The vertical singlet–triplet gap of hydrogen peroxide, by partitioning

Hydrogen peroxide, HOOH, is a chain H–O–O–H with dihedral angle τ (0° is cis), with its middle bond along z. It has O–H = 0.97 Å, O–O = 1.44 Å, ∠HOO = 100° and τ = 121°. Ĥ is the Coulomb Hamiltonian of 12 electrons (6 more are frozen) in 9 orbitals: 2b² 3b² 3a² 4a² 5a² 4b² of Hartree–Fock (RHF) in cc-pVDZ, and the 3 virtual combinations closest to the STO-3G space. Its rounded integrals define a finite-basis problem, not the continuum one. Energies are in mEh, with totals counted from E(RHF) = −150.784 Eh. The Fock levels are 2b −1204 (82% on O), 3b −706 (85% on O), 3a −699 (80% on O), 4a −603 (99% on O), 5a −513 (96% on O), 4b −469 (98% on O), 5b 361 (98% on O), 6a 529 (62% on H) and 6b 552 (63% on H). Percentages are uncertified weights of orbitals on sets of like atoms and, below, of vectors in excitations i → a of the RHF determinant (only the largest are listed). The active orbitals are then relaxed to minimize the mean energy of the two states below (CASSCF), and keep their names.

Bound G = E(triplet) − E(singlet) between the lowest states of each spin in these orbitals (labels in C₂), from growing sets of perturbatively selected configurations. Bounds are rounded outwards. Widths are taken from the printed bounds; other table entries, intermediate steps and diagnostics use unrounded values.

As an exception, the bounds on G come from the printed bounds on the two energies. The Ritz bound U is rounded up.

Each set starts from the heaviest configuration in its spin's lowest state, as found by an untimed diagonalization. The kept configurations give a Ritz bound U, with residual r. Replacing Ĥ's block among the others by anything smaller gives a lower bound, as a small Schur complement. Two choices are a flat floor q, and a scaled diagonal U + κ(D − U), with D each configuration's mean energy. The best q and κ are found from that whole block, and proved by Cholesky factorizations. For small r, the scaled bound is usually about U − e₂/κ, where e₂ = Σr²/(D − U) is the second-order correction.

The singlet (1280 ¹A states) starts from RHF's occupations. Its largest second-order terms are 13.3 (4a² → 5b²), 7.36 (3b 3a → 6a 6b) and 6.95 (4a 5a → 5b²). With a residual norm of 392.68 and q = 159, the flat bound is 81.16 − √(77.84² + 392.68²) ≈ −319.2.
kept | ms | U | ‖r‖ | q | flat bound | e₂ | κ | scaled bound | state that limits κ
1 | 470 | 3.4 | 393 | 159 | −319.2 | 103 | 0.38 | −192.0 | 77% 4b → 5b
6 | 510 | −27.2 | 332 | 192 | −271.0 | 57.9 | 0.51 | −130.7 | 80% 4b → 5b
24 | 450 | −59.3 | 233 | 203 | −216.4 | 26.7 | 0.55 | −107.5 | 75% 4b → 5b
86 | 440 | −81.5 | 103 | 746 | −96.2 | 3.66 | 0.64 | −87.7 | 7.2% 3b 5a 4b → 5b 6a 6b
239 | 470 | −84.4 | 52.6 | 764 | −88.2 | 0.835 | 0.67 | −85.8 | 5.8% 4a 5a² → 5b 6a 6b
576 | 840 | −85.19 | 16.6 | 1357 | −85.40 | 0.0730 | 0.73 | −85.31 | 21% 3b 5a 4b → 5b 6a 6b
With 239 kept, the scaled bound is 0.53 under the uncertified −85.271, and the flat one 2.9. Plain U − e₂ is no bound: with 6 kept it gives −85.1, above that −85.271.

The triplet (1686 ³A states) starts from 4b → 5b. Its largest second-order terms are 19.4 (3a 4a → 5b²), 16.5 (4a 5a → 5b²) and 7.92 (3b 3a 4b → 5b 6a 6b). With a residual norm of 378.40 and q = 378, the flat bound is 291.50 − √(86.50² + 378.40²) ≈ −96.7.
kept | ms | U | ‖r‖ | q | flat bound | e₂ | κ | scaled bound | state that limits κ
1 | 1300 | 205.1 | 378 | 378 | −96.7 | 108 | 0.45 | 28.2 | 73% 3b → 5b
12 | 1100 | 164.5 | 308 | 396 | −68.1 | 53.4 | 0.49 | 63.0 | 54% 4b → 6b
28 | 1000 | 149.6 | 265 | 506 | −15.1 | 38.4 | 0.50 | 74.1 | 52% 4b → 6b
106 | 1200 | 124.2 | 161 | 580 | 64.9 | 11.4 | 0.55 | 102.8 | 37% 5a → 6a
300 | 980 | 113.8 | 61.4 | 600 | 88.7 | 1.23 | 0.58 | 111.4 | 37% 5a → 6a
761 | 1900 | 112.63 | 25.3 | 790 | 111.57 | 0.185 | 0.72 | 112.36 | 41% 3b → 6b
With 300 kept, the scaled bound is 1.0 under the uncertified 112.441, and the flat one 24. Plain U − e₂ is no bound: with 106 kept it gives 112.8, above that 112.441. Ignoring the signs outside the kept 300, as Gershgorin's discs do, would cut κ from 0.58 to −0.65.

Factorizations show that no other symmetry of either spin in this space falls below its bound. Row by row, with the better lower bound, G lies in [24.8, 397.1], [90.2, 295.2], [133.4, 257.1], [184.3, 211.9], [195.8, 199.6] and [197.55, 197.94]. The last is [5.375, 5.387] eV, with a width of 0.20% of the uncertified |G| = 197.7 mEh. In this space the singlet is lower, as row 1 is the first to show.

Varying O–O, with new orbitals and about 45% kept:
O–O | singlet | energy | triplet | energy | G
1.30 Å | ¹A, 96% RHF's occupations | [−51.85, −51.73] | ³A, 90% 4b → 5b | [209.86, 210.58] | [261.59, 262.43]
1.44 Å | ¹A, 94% RHF's occupations | [−85.31, −85.19] | ³A, 92% 4b → 5b | [112.36, 112.63] | [197.55, 197.94]
1.70 Å | ¹A, 89% RHF's occupations | [−81.163, −81.087] | ³A, 86% 4b → 5b | [15.73, 15.88] | [96.817, 97.043]
1.90 Å | ¹A, 82% RHF's occupations | [−67.171, −67.136] | ³A, 78% 4b → 5b | [−12.311, −12.242] | [54.825, 54.929]
2.30 Å | ¹A, 68% RHF's occupations | [−46.932, −46.913] | ³A, 64% 4b → 5b | [−30.725, −30.708] | [16.188, 16.224]

So G falls at each step from 1.30 Å to 2.30 Å.